A spin-1 Coulomb problem with Weyl spin–orbit coupling, in a Zeeman field

In effective atomic units, H = ½p² + 1.5S·p − 0.05S_z − 1/r, with spin-1 matrices S. Enclose E, the lowest level with J_z = L_z + S_z = −1, in the 3D continuum.

Bounds, including intermediate ones, are rounded outwards (lower ones down, upper ones up). Gaps and percentages come from the printed numbers.

Without the attraction, H₀ has the lowest band ½p² − √((1.5p_x)² + (1.5p_y)² + (1.5p_z − 0.05)²). At its minimum the spin lies along the field, and the energy is E₀ = −1.5²/2 − 0.05 = −1.175.

Absorbing the coupling into a matrix gauge field costs at most (2.25 + 2.25)/2, so the diamagnetic inequality gives E ≥ −0.5 − 2.25 − 0.05 = −2.8. Giving 0.195p² to the attraction puts its lowest level in this sector, n = 1, at −0.5/0.39. Then the band of H₀ − 0.195p² starts at −1.5²/1.22 − 0.05 ≥ −1.8943. Together, E ≥ −3.1764. From above, the trial function e^(−λr) with nℓ, m, spin = 1s, 0, −1 has ⟨H⟩ = 0.5λ² − λ + 0.05, and λ = 1 gives E ≤ −0.45.

To prove E ≥ ε, show that H − ε has no negative eigenvalue. For a share t of the kinetic energy, write H − ε = [t(p² + λ²)/2 − 1/r] + W. The bracket is diagonal in the Sturmians, which are Coulomb functions with the common exponent λ and ⟨1/r⟩ = 1, here times i^ℓ. Its entries are tλn − 1, with n = radial nodes + ℓ + 1, so only the first few are negative. If W ≥ 0, then W ≥ WP(PWP)⁻¹PW for any projector P (Aronszajn), and with P on a few Sturmians that leaves a finite matrix. For one function φ, with w = ⟨s, Wφ⟩ on each Sturmian s, the determinant changes sign, so that one negative eigenvalue is lifted, if ⟨φ, Wφ⟩ + Σw²/(tλn − 1) < 0. Sturmians left out of a table have w = 0.

Take t = 0.32, λ = 2.2 and ε = −2.48. Then the band of H₀ − 0.16p² starts at −1.5²/1.36 − 0.05 ≥ −1.70442. That is at least ε + tλ²/2 = −1.7056, so W ≥ 0. For the single Sturmian φ with nℓ, m, spin = 1s, 0, −1,
  Wφ = [1.496/r + 0.06 + 1.5S·p − 0.05S_z]φ.
The table has each operator's element between s and φ at λ = 1. By scaling, w is their sum with the weights 0.06/2.2 ≈ 0.027273, 1.5 and −0.05/2.2 ≈ −0.022727, plus 1.496 for s = φ.
s (nℓ, m, spin) | overlap | S·p | S_z | w | tλn − 1 | w²/(tλn − 1)
1s, 0, −1 | 1 | 0 | −1 | 1.546 | −0.296 | −8.075
2s, 0, −1 | −√2/2 | 0 | √2/2 | −0.03536 | 0.408 | 0.0031
2p, 0, −1 | 0 | −√2/2 | 0 | −1.061 | 0.408 | 2.759
2p, −1, 0 | 0 | √2/2 | 0 | 1.061 | 0.408 | 2.759
The last column and ⟨φ, Wφ⟩ = 1.546 add up to −1.0 < 0. That lifts the bracket's only negative entry, so E ≥ −2.48.

A mixture φ = Σ c·s does better, at t = 0.32, λ = 1.8 and ε = −2.27. Then the band of H₀ − 0.16p² starts at −1.5²/1.36 − 0.05 ≥ −1.70442. That covers ε + tλ²/2 = −1.7516. With ⟨X⟩ for ⟨s, Xφ⟩ at λ = 1.8,
  w = ⟨s, Wφ⟩ = 1.224·n·c + 0.65⟨1⟩ + 1.5⟨S·p⟩ − 0.05⟨S_z⟩.
s (nℓ, m, spin) | c | ⟨1⟩ | ⟨S·p⟩ | ⟨S_z⟩ | w | tλn − 1 | w²/(tλn − 1)
1s, 0, −1 | 15 | 7.940 | −5.657 | −7.940 | 15.43 | −0.424 | −561.5
2s, 0, −1 | 1 | −4.7814 | 0 | 4.7814 | −0.8990 | 0.152 | 5.317
2p, 0, −1 | 4 | 4.4444 | −10.607 | −4.4444 | −3.007 | 0.152 | 59.49
2p, −1, 0 | −4 | −4.4444 | 10.607 | 0 | 3.230 | 0.152 | 68.64
3s, 0, −1 | 0 | −0.6804 | 3.266 | 0.6804 | 4.423 | 0.728 | 26.87
3p, 0, −1 | 0 | −2.222 | −1.000 | 2.222 | −3.055 | 0.728 | 12.82
3p, −1, 0 | 0 | 2.222 | 1.000 | 0 | 2.944 | 0.728 | 11.91
3d, 0, −1 | 0 | 0 | −2.309 | 0 | −3.464 | 0.728 | 16.48
3d, −1, 0 | 0 | 0 | 4.000 | 0 | 6.000 | 0.728 | 49.45
3d, −2, +1 | 0 | 0 | −5.657 | 0 | −8.486 | 0.728 | 98.92
Here Σ cw = 205.6 and the last column sums to −211.6. Their total is negative, so E ≥ −2.27.

Now P takes all Sturmians with n ≤ N. The upper bound is Rayleigh–Ritz's in the same shells, with its own λ, and both are checked in interval arithmetic.
N | functions | λ | t | lower | upper | gap/binding | seconds, given λ
1 | 1 | 2.2 | 0.32 | −2.48 | −0.4 | 2.3 | 0.009
2 | 4 | 2.1 | 0.28 | −2.24 | −1.65 | 0.65 | 0.009
3 | 10 | 2.1 | 0.255 | −2.126 | −2.031 | 0.10 | 0.01
5 | 31 | 2.1 | 0.246 | −2.0877 | −2.0818 | 0.0065 | 0.01
7 | 64 | 2.1 | 0.246 | −2.08505 | −2.08474 | 3.4e-4 | 0.02
10 | 136 | 2.1 | 0.24 | −2.0849023 | −2.0848989 | 3.7e-6 | 0.03
14 | 274 | 2.1 | 0.24 | −2.0849006632 | −2.0849006567 | 7.1e-9 | 0.08
The binding energy obeys 0.9099006567 ≤ E₀ − E ≤ 0.9099006632, and relative gaps use its lower end. The earlier lower bounds fall short of the best upper one by 79% (diamagnetic inequality), 120% (shared kinetic energy), 43% (one-function projection) and 20% (mixture).

Perturbation theory from −1/2 adds 0.05 at first order, and −2.25 (ℓ = 1) at second order. Its total, −2.700, is below the best lower bound by 68% of the binding energy.

Keeping only the lowest angular momenta, at N = 7 and the same λ, with t searched afresh:
max ℓ | its weight in ψ at N = 14 (uncertified) | lower | upper
0 | 0.4540 | −2.46 | −0.4
1 | 0.4411 | −2.23 | −1.73
2 | 0.1047 | −2.08519 | −2.08446
3 | 1.7e-4 | −2.08505 | −2.08474
4 | 1.8e-7 | −2.08505 | −2.08474

The best Ritz function's moments (uncertified), with the first trial's in brackets, are ⟨1/r⟩ ≈ 1.39 (1.00), ⟨r⟩ ≈ 1.02 (1.50), ⟨S·p⟩ ≈ −1.90 (0) and ⟨S_z⟩ ≈ −0.597 (−1.00).

Other levels, bounded the same way:
sector | level | lower | upper | level − E ≥ | ≤
J_z = 1 | 1 | −2.14788 | −2.14787 | −0.06298 | −0.06296
J_z = 0 | 1 | −2.11667 | −2.11666 | −0.03177 | −0.03175
J_z = 2 | 1 | −1.65592 | −1.65591 | 0.42898 | 0.42900

The sector's lowest level of H + gS_z is concave in g, and its slope is the mean ⟨S_z⟩. So the chords between lower bounds at ±g and E ≤ −2.0849006567 enclose that mean.
g | lower at g | lower at −g | mean ≥ | ≤
0.01 | −2.0909019565 | −2.0789725165 | −0.6002 | −0.5928
0.002 | −2.0860951403 | −2.0837091117 | −0.5973 | −0.5957
0.0002 | −2.0850199796 | −2.0847813761 | −0.59662 | −0.59640